A lower bound worked in full for nitramide (N₂H₂O₂) with its H1–N1–N2–O1 dihedral at 140°, (4e, 3o)

The model geometry is planar C2v, with these bond lengths in Å: N1–N2 1.35; N2–O1, N2–O2 1.21; N1–H1, N1–H2 1.01. Angles: O1–N2–N1 116°, H1–N1–N2 117°. From there the two halves turn rigidly about N1–N2, until the dihedral H1–N1–N2–O1 is 140°. H is the Coulomb Hamiltonian of 4 electrons in the 3 natural orbitals of a ¹A CASSCF/def2-SVP solution, with 14 inner orbitals (8 a, 6 b) kept full.

Orbitals (C2 labels; main atomic weights):
1 (b): π(N–O); N2 2p 52%, O 2p 46%
2 (a): nonbonding; O 2p 99%
3 (b): π*(N–O); O 2p 52%, N2 2p 42%

With E_pq = Σ_σ a†_pσ a_qσ, and leaving out the constant energy of the nuclei and inner orbitals, H = Σ h_pq E_pq + ½ Σ (pq|rs)(E_pq E_rs − δ_qr E_ps). The integrals below, rounded to whole millihartrees (mEh), define this finite model, whose lower bounds say nothing about the continuum. Those not related to them by permutation symmetry are zero.
h₁₁ = −1979, h₂₂ = −1716, h₃₃ = −1498, h₁₃ = −18
(11|11) = 513, (22|22) = 508, (33|33) = 519, (11|22) = 443, (11|33) = 499, (22|33) = 480
(12|12) = 136, (13|13) = 123, (23|23) = 171
(11|13) = 53, (12|23) = −145, (13|22) = −75, (13|33) = 6

Enclose its lowest singlet energy E by a trial state and a certificate short enough to check.

Energy bounds are rounded outwards (lower ones down, upper ones up), and floors on eigenvalues are rounded down. Gaps come from the printed energies.

The determinant Φ with occupations |220⟩ has E₀ = 2h₁₁ + 2h₂₂ + (11|11) + (22|22) + 4(11|22) − 2(12|12) = −4869. These orthogonal functions have its spin:
E₃₂²Φ/2, with coupling to Φ (23|23) = 171, lies −2h₂₂ + 2h₃₃ − (22|22) + (33|33) − 4(11|22) + 4(11|33) + 2(12|12) − 2(13|13) = 697 above it
E₃₁²Φ/2, with coupling to Φ (13|13) = 123, lies −2h₁₁ + 2h₃₃ − (11|11) + (33|33) − 4(11|22) + 4(22|33) + 2(12|12) − 2(23|23) = 1046 above it
On Φ and these, H − E₀ has the lower triangle [0; 171, 697; 123, 136, 1046]. The coefficients 1, −0.21, −0.09 give E ≤ −4869 − 49.6089/1.0522 ≤ −4916.14. Full CI, which is numerically exact, gives E ≤ −4916.173, so the correlation energy E₀ − E is 47.173 mEh.

On 4 electrons, H is a sum over pairs of K = (h + h′)/3 + v, where h and h′ act on the pair's two electrons and v is their repulsion. A singlet has on average 3 singlet and 3 triplet pairs. Each costs at least K's lowest eigenvalue for its spin (the D condition). The normalized pair 11 has 2×(−1979)/3 + 513 = −806.3, and 12 has (−1979 − 1716)/3 + 443 ± 136. Here are K's blocks, as rounded lower triangles, each with a floor on its eigenvalues that was proved by exact elimination.
Singlet 11, 13, 22, 33: [−806.3; 66.5, −537.0; 136.0, −205.1, −636.0; 123.0, 0, 171.0, −479.7] ≥ −951.1
Singlet 12, 23: [−652.7; −226.0, −420.3] ≥ −790.7
Triplet 12, 23: [−924.7; −64.0, −762.3] ≥ −946.9
Triplet 13: −783.0
So E ≥ −3×951.1 − 3×946.9 = −5694.0, a gap of 1649% of the correlation energy.

Holes give the Q condition. The full shell has the Fock elements F₁₁ = −1979 + 513 + 2×443 − 136 + 2×499 − 123 = 159, F₂₂ = −1716 + 508 + 2×443 − 136 + 2×480 − 171 = 331, F₃₃ = −1498 + 519 + 2×499 − 123 + 2×480 − 171 = 685 and F₁₃ = 36, and the energy tr(h + F) = −4018. Its 2 holes have −F for h and the same repulsion, and form one singlet pair.
Singlet 11, 13, 22, 33: [195.00; 24.04, −222.00; 136.00, −205.06, −154.00; 123.00, −42.43, 171.00, −851.00] ≥ −898.18
Singlet 12, 23: [89.00; −256.00, −365.00] ≥ −480.15
So E ≥ −4018 − 898.18 = −4916.18, which is exact but for rounding, since any state of one pair is allowed.